Weighted clusters for the SU(3) Heisenberg model on the bond-decorated hyperoctagon lattice

SU(3) spins, each with three colours, sit on the infinite hyperoctagon lattice with an extra site on every bond. Its 3D cell has ten sites (A1 to A4, B1 to B6), and B5(0,1,0) is B5 shifted by (0,1,0) cells. Each cell's twelve bonds are equivalent, with J = 1: A1–B1, A1–B5(0,1,0), A1–B6, A2–B1, A2–B2, A2–B3, A3–B2, A3–B4, A3–B5, A4–B3, A4–B4(−1,0,0), A4–B6(0,0,1).
H = Σ J Pᵢⱼ counts each bond once. Pᵢⱼ swaps two sites' colours. Bound the ground-state energy per site, e.

Bounds are rounded outwards (lower ones down, upper ones up). Unless stated otherwise, gaps and percentages come from the printed numbers.

Let p be the mean of ⟨P⟩ over the bonds. Then e = 1.2 p. The contents of Young diagrams with at most three rows show 3p ≥ −2 on a three-arm star (A1, B1, B6, B5(0,1,0)). Multiplying by 0.4 gives e ≥ −0.8000.

Any state bounds e from above. These repeat a unit along the given cell vectors, perhaps with commuting or disjoint gates on top, so that interval arithmetic can evaluate them on the infinite lattice.
optimized unit | repeated by | e ≤
ten unentangled spins | (1,0,0) (0,1,0) (0,0,1) | 10⁻⁶
one 10-site cluster | (1,0,0) (0,1,0) (0,0,1) | −0.5585
two 10-site clusters joined by four 3-site gates | (1,1,0) (1,0,1) (0,1,1) | −0.6197

For Anderson's cluster bound, spread one cell's total coupling, 12 for p, over the matching terms in a cluster, to make an operator W. Averaged over its symmetry copies, ⟨W⟩ = 10e in the ground state, so e ≥ λ/10 for its lowest eigenvalue λ. The weights can be tuned, and other terms added with weights that cancel over equivalent places, since neither changes that average. These are five of 17 clusters tried with tuned weights, each the best trade-off of bound and simplicity in its size range, except III, picked as a weaker contrast:
I, A1 with its three neighbours and one further site: A1, B1, A2, B6, B5(0,1,0)
II, A1 with its three neighbours and three further sites: A1, B1, B6, B5(0,1,0), A2, A3(0,1,0), A4(0,0,−1)
III, B1 with its two neighbours and four further sites: B1, A1, A2, B2, B3, B6, B5(0,1,0)
IV, A1 with its three neighbours and five further sites: A1, B1, A2, B6, B5(0,1,0), A3(0,1,0), A4(0,0,−1), B2, B3
V, a bond with its three neighbours and six further sites: A1, B1, A2, B6, B5(0,1,0), A3(0,1,0), A4(0,0,−1), B4(0,1,0), B4(−1,0,−1), B2(0,1,0), B3(0,0,−1)

The table has certified lower bounds on e, with the number of free weights in brackets. The gap is from a row's best bound to the best trial state's energy, relative to 1.0197, that state's depth below the infinite-temperature energy 0.4.
cluster | sites | bonds | equal weights | tuned weights | added pair terms | added three-site terms | gap | seconds
I | 5 | 4 | −0.8710 | −0.7768 (2) | −0.7705 (3) | −0.7705 (4) | 15% | 0.1
II | 7 | 6 | −0.8597 | −0.7586 (1) | none free | none free | 14% | 0.2
III | 7 | 6 | −0.7925 | −0.7627 (1) | −0.7575 (2) | −0.7574 (3) | 14% | 0.3
IV | 9 | 8 | −0.8085 | −0.7406 (4) | −0.7334 (12) | −0.7250 (32) | 10% | 2
V | 11 | 10 | −0.8057 | −0.7256 (5) | −0.7214 (19) | not run | 10% | 6
On V, tuned weights close 43% of the gap from −0.8057 and added pair terms 2.3%.

Number the sites of V from 1 to 11. Each row's terms share its weight evenly.
for | terms | equal weight | mean in a ground state of that W | tuned weight
p | 1–2 | 1.2 | −0.199 | 1.99
p | 1–4, 1–5 | 2.4 | −0.819 | 4.69
p | 2–3 | 1.2 | −0.940 | 0.42
p | 4–7, 5–6 | 2.4 | −0.159 | 2.67
p | 6–8, 7–9 | 2.4 | −0.905 | 1.12
p | 6–10, 7–11 | 2.4 | −0.905 | 1.11
Equal weights let p be −0.940 on 2–3 but −0.159 on the equivalent 4–7. Tuning gives these two terms the weights 0.42 and 1.3, and both means become −0.605 in a mixture of the tuned W's lowest states. For the Young diagrams [4,4,3], [5,3,3], [6,3,2], [5,4,2], [5,5,1], W's lowest levels are −7.2577, −7.2571, −6.9920, −6.9142, −6.3052, and no other sector goes below the least of them. With these rounded weights, interval Cholesky factorization proves W ≥ −7.2578, so e ≥ −0.7258. The table's −0.7256 comes from a separate certificate, with the weights tuned to seven decimals.

That optimum still tells apart operators that the lattice makes equivalent. Added terms equalize the sets (a), (b) and (c) in turn, each the best of up to four tried, using nine of the 14 further free weights.
set | added terms | mean just before its turn | weight
(a) | P on 2–4, 2–5 | 0.144 | 0.63
(a) | P on 4–5 | 0.132 | 0.23
(a) | P on 4–9, 5–8 | 0.148 | −0.34
(a) | P on 4–11, 5–10 | 0.148 | −0.34
(a) | P on 8–10, 9–11 | −0.010 | −0.18
(b) | P on 1–8, 1–9 | 0.441 | −0.2
(b) | P on 1–10, 1–11 | 0.441 | −0.19
(b) | P on 2–6, 2–7 | 0.472 | 0.17
(b) | P on 3–4, 3–5 | 0.525 | 0.11
(b) | P on 4–6, 5–7 | 0.452 | 0.11
(c) | P on 3–6, 3–7 | 0.174 | −0.11
(c) | P on 6–7 | 0.264 | 0.11
The six earlier weights are now 1.84, 4.02, 0.58, 2.89, 1.33, 1.34. With this rounding, W ≥ −7.2364, so e ≥ −0.7237, a gain of 0.0021. With unrounded weights, the three steps bring 50%, 26% and 24% of the gain. The table's −0.7214 comes from a separate certificate, with all 19 free weights tuned to seven decimals.

The best lower bound is the table's entry for V with added pair terms, whose certificate isn't printed. So −0.7214 ≤ e ≤ −0.6197, which is 0.6197 to 0.7214 below the unentangled state's 0. Diagonalizing 10 sites with periods (1,0,0) (0,1,0) (0,0,1) gives an uncertified −0.6801.